Symmetry sectors of the Hubbard model on a square

The bonds ⟨ij⟩ are 1–2, 1–4, 2–3, 3–4. N electrons hop with amplitude −t, and a doubly occupied site costs U. Enclose the lowest eigenvalue E₀, and find its symmetry, for
  N = 3; t = 3; U = 1

Bounds are rounded outwards (lower ones down, upper ones up).

Label an empty site 0 and a full one 2, and order the creation operators by site, ↑ before ↓. A symmetry relabels them, and reordering gives a sign. Take Sᶻ = 1/2, which every multiplet has. Split the 24 states by their signs under the site swap (1 2)(3 4) and the site swap (1 3)(2 4). In a sector, the amplitudes of a few configurations fix the rest, and each row below gives Hψ at one of them.

Sector (+ +), on 2↑00, 20↑0, 200↑, ↑↑↓0, ↑↓↑0, ↑↓0↑: [[4, −3, 0, −3, 3, 0], [−3, 1, −3, −3, 0, −3], [0, −3, 4, 0, −3, −3], [−3, −3, 0, 3, 3, 0], [3, 0, −3, 3, 0, −3], [0, −3, −3, 0, −3, 3]]. Its characteristic polynomial is x⁶ − 15x⁵ − 3x⁴ + 911x³ − 2631x² − 13707x + 54054 = (x − 7)(x − 6)(x² − x − 39)(x² − x − 33). The factor x² − x − 39 first vanishes at 1/2 − √157/2 ≈ −5.76 and x² − x − 33 first vanishes at 1/2 − √133/2 ≈ −5.27. The lowest root is 1/2 − √157/2 ≈ −5.7650.

Sector (+ −), on 2↑00, 20↑0, 200↑, ↑↑↓0, ↑↓↑0, ↑↓0↑: [[4, −3, 0, −3, 3, 0], [−3, 1, −3, 3, −6, −3], [0, −3, −2, 0, −3, −3], [−3, 3, 0, 3, −3, 0], [3, −6, −3, −3, 0, −3], [0, −3, −3, 0, −3, −3]]. Its polynomial is x⁶ − 3x⁵ − 141x⁴ + 287x³ − 171x² + 27x = x(x − 1)(x⁴ − 2x³ − 143x² + 144x − 27). At x = −11.52 − u, x⁴ − 2x³ − 143x² + 144x − 27 is u⁴ + 48.08u³ + 722.3824u² + 3472.83…u + 6.23…, which has no zero for u ≥ 0, and at x = −11.51 it has the other sign, about −28.43. The factor x vanishes at 0 and x − 1 vanishes at 1. So the lowest root lies between −11.52 and −11.51.

Sector (− +), on 2↑00, 20↑0, 200↑, ↑↑↓0, ↑↓↑0, ↑↓0↑: [[−2, −3, 0, 3, −3, 0], [−3, 1, −3, −3, 0, 3], [0, −3, −2, 0, 3, −3], [3, −3, 0, −3, −3, 0], [−3, 0, 3, −3, 0, −3], [0, 3, −3, 0, −3, −3]]. Its polynomial is x⁶ + 9x⁵ − 63x⁴ − 769x³ − 51x² + 16317x + 38610 = (x + 5)(x + 6)(x² − x − 39)(x² − x − 33). The factor x² − x − 39 first vanishes at 1/2 − √157/2 ≈ −5.76 and x² − x − 33 first vanishes at 1/2 − √133/2 ≈ −5.27. The lowest root is −6.

Sector (− −), on 2↑00, 20↑0, 200↑, ↑↑↓0, ↑↓↑0, ↑↓0↑: [[−2, −3, 0, 3, −3, 0], [−3, 1, −3, 3, −6, 3], [0, −3, 4, 0, 3, −3], [3, 3, 0, −3, 3, 0], [−3, −6, 3, 3, 0, −3], [0, 3, −3, 0, −3, 3]]. Its polynomial is that of (+ −).

So −11.52 ≤ E₀ ≤ −11.51, in sectors (+ −) and (− −). Every level of the other sectors is at least 5.51 higher. A bound from the fully symmetric sector alone would have been false.